Closed-form bounds for a C₁₁H₁₁ non-Kekulé triradical with one square in the Hubbard model

The molecule is C₁₁H₁₁, with the SMILES [CH2]C([CH2])=CC=CC1=CC([CH2])=C1. Its 11 carbons, numbered in that order, have one π orbital each, and the 11 bonds are 1–2–3, 4–5–…–10, 2–4, 7–11 and 9–11. The Hamiltonian is H = −t Σ hᵢⱼ + U Σ nᵢ↑nᵢ↓, where hᵢⱼ = Σσ (c†ᵢσ cⱼσ + h.c.) hops along a bond. Here t = 1 and U = 6, so energies are in units of t.

We bracket E₀, the lowest energy of this finite lattice model with 11 π electrons, from the bond graph and its spectrum. Working figures are rounded, while bounds come from interval arithmetic.

Bounds are rounded outwards (lower ones down, upper ones up), and working figures to the nearest. Gaps and percentages come from the printed bounds, and a percentage after “at least” is rounded down.

The graph is bipartite, with the seven atoms 1, 3, 4, 6, 8, 10 and 11 on one sublattice and four on the other, so by Lieb's theorem the ground state has spin 3/2. Its adjacency matrix A has three zero eigenvalues, and the others are ±x, where y = x² solves y⁴ − 11y³ + 39y² − 49y + 16 = 0. So x = 2.27841, 1.89122, 1.31743 and 0.70462. Dropping the repulsion gives E₀ ≥ −2Σx ≥ −12.384.

Langer and Mattis's bound splits H − 16.5 by spin, into two copies of Tσ + 1.5Σsᵢ(nᵢσ − ½), where Tσ is one spin's hopping and sᵢ = 2nᵢ,−σ − 1 = ±1 is conserved. With s the diagonal matrix of those signs, each is at least −½tr√(A² + 2.25 − 1.5(As + sA)). Changing sign on one sublattice reverses only the last term, so by concavity it can be dropped:
E₀ ≥ 16.5 − tr√(A² + 2.25) ≈ 16.5 − 2(2.7278 + 2.4139 + 1.9964 + 1.6573) − 3×1.5 = −5.5908, and the certified bound is E₀ ≥ −5.591.

Counting closed walks avoids the eigenvalues. From tr A² = 22, Jensen's inequality gives E₀ ≥ 16.5 − 11√(2 + 2.25) ≥ −6.178. The graph has 11 bonds, 14 two-bond paths, 14 three-bond paths, three three-armed stars, one 4-cycle and two tailed 4-cycles, so tr A⁴ = 2×11 + 4×14 + 8×1 = 86 and tr A⁶ = 2×11 + 12×14 + 6×14 + 12×3 + 48×1 + 12×2 = 382. The Gauss rule with these moments of y = x² has nodes at the roots of 11y² − 55y + 24, 0.483 and 4.517, with weights 6.863 and 4.137. It can only overestimate √(y + 2.25), whose fourth derivative is negative, so E₀ ≥ −5.608, which recovers 97% of the 0.587 that Jensen lost.

For upper bounds, let the two spins fill the negative levels of −A with opposite staggered potentials ±Δ. At Δ = 2.7, with ω = √(x² + Δ²), each eigenvalue ±x contributes −x²/ω to the hopping energy and Δ/ω to the total staggered moment.

x | eigenvalues | ω | x²/ω | Δ/ω
2.27841 | 2 | 3.53287 | 1.46939 | 0.76425
1.89122 | 2 | 3.29647 | 1.08501 | 0.81906
1.31743 | 2 | 3.00427 | 0.57772 | 0.89872
0.70462 | 2 | 2.79043 | 0.17793 | 0.96759
0.00000 | 3 | 2.70000 | 0.00000 | 1.00000

The hopping energy is −6.62010, and the moment per atom is m = 0.899931. Each atom's double occupancy is (1 − mᵢ²)/4, and uneven moments only lower the total, so this spin-density wave's repulsion is at most 16.5(1 − m²) ≈ 3.13705, and E₀ ≤ −3.483. A self-consistent unrestricted determinant reaches −3.504, with |n↑ − n↓| = 0.95 (1, 3, 10), 0.90 (8, 11), 0.89 (4, 5, 6), 0.85 (7, 9) and 0.84 (2) on the atoms in brackets.

A product of singlets puts the two-electron ground state on 2–4, 5–6, 7–11 and 9–10 (3 − √13 = −0.6056 each), and leaves one electron on each of atoms 1, 3 and 8. The other seven bonds average to zero, so E₀ ≤ −2.422.

With the unrestricted determinant, −5.591 ≤ E₀ ≤ −3.504, a gap of 60% of that state's binding energy from separate atoms. A Lanczos vector over 108,900 determinants reaches −4.320, so at least 39% of that gap is on the upper side. Redoing the closed-form constructions at other U gives:

U | E₀ ≥ | ≤ spin-density wave | ≤ product of singlets | gap to the best of these
0.5 | −11.433 | −11.126 | −7.062 | 2.8%
1 | −10.577 | −9.918 | −6.246 | 6.6%
2 | −9.124 | −7.753 | −4.944 | 18%
4 | −7.010 | −4.924 | −3.313 | 42%
8 | −4.600 | −2.670 | −1.888 | 72%
16 | −2.602 | −1.364 | −0.984 | 91%